Inner projections for two particles on a 3-sphere, with van der Waals repulsion

Two spin-½ fermions on the surface of a 3-sphere in ℝ⁴ have H = −½(∇₁² + ∇₂²) + V, with V = 30/r⁶ along the chord r, for unit radius. E is the second level of symmetry ³P°, whose states are functions of r times z₁ − z₂.

Bounds are rounded outwards (lower ones down, upper ones up). Gaps come from the printed numbers.

Write the state as f(r) times the free state with orbital momenta 0 and 1. On f, H = 3/2 + K + V, and means ⟨…⟩ have the weight r⁴(4 − r²)^(1/2) on [0, 2]. Here Krᵏ = ¼k(k + 6) rᵏ − k(k + 3) rᵏ⁻², so Kr = −4/r + (7/4)r, Kr² = −10 + 4r² and Kr³ = −18r + (27/4)r³. Its levels are 0, 4, 10, 18, … ⟨Krᵏ⟩ = 0 and ⟨r⟩ = μ = (512/105)/π ≈ 1.552140 give ⟨r⁻¹⟩ = (7/16)μ, ⟨r²⟩ = 5/2, ⟨r³⟩ = (8/3)μ, ⟨r⁴⟩ = 7, ⟨r⁵⟩ = (256/33)μ, ⟨r⁶⟩ = 21, ⟨r⁷⟩ = (10240/429)μ, ⟨r⁸⟩ = 66, ⟨r⁹⟩ = (32768/429)μ, ⟨r¹⁰⟩ = 429/2, ⟨r¹¹⟩ = (1835008/7293)μ and ⟨r¹²⟩ = 715.

Schwarz's inequality gives V ≥ |g⟩⟨g|/⟨g²/V⟩ for any g. Choosing g = (K − ε)f makes this weaker repulsion solvable: it lifts as many of K's levels above ε as the quadratic form G = ⟨fg⟩ + ⟨g²/V⟩ has negative directions. Try f = 1 − (2/5)r², with Kf = 4 − (8/5)r² and 1/V = r⁶/30:
⟨f²⟩ = ⟨1 − (4/5)r² + (4/25)r⁴⟩ = 1 − 2 + 28/25 = 3/25
⟨r⁶f²⟩ = ⟨r⁶ − (4/5)r⁸ + (4/25)r¹⁰⟩ = 21 − 264/5 + 858/25 = 63/25.
So G = (21/250)(ε − 4)² − (3/25)(ε − 4), negative from 4.000 to 5.429. Hence E − 3/2 ≥ 5.428.

At ε = 9.49, one of two levels must be lifted:
f = 1 − 3.3r + 3.473r² − 1.089r³
g = 13.2/r − 44.22 + 45.144r − 19.06677r² + 2.98386r³
⟨fg⟩ ≈ −0.076777
⟨g²/V⟩ ≈ 0.076583.
G ≈ −0.000194 < 0, so E − 3/2 ≥ 9.49. Bazley's projection on 2, 3, 4, 8 and 16 of K's eigenfunctions gives 8.276, 9.324, 9.460, 9.6227 and 9.6249470.

Building f from the first n of 1, r, r², …, with Rayleigh–Ritz in r, r², r³, …, encloses E − 3/2. Gaps are relative to V's shift of this level, about 5.62.
n | lower | upper | gap | time
3 | 8.37 | 15.68 | 130% | 10 ms
4 | 9.49 | 9.89 | 7.1% | 10 ms
6 | 9.619 | 9.640 | 0.37% | 20 ms
8 | 9.6235 | 9.6266 | 0.055% | 40 ms
12 | 9.62492 | 9.62505 | 0.0023% | 60 ms
16 | 9.6249469 | 9.6249497 | 5.0×10⁻⁵% | 0.10 s
24 | 9.6249481483 | 9.6249481543 | 1.1×10⁻⁷% | 0.24 s
So 11.1249481483 ≤ E ≤ 11.1249481543.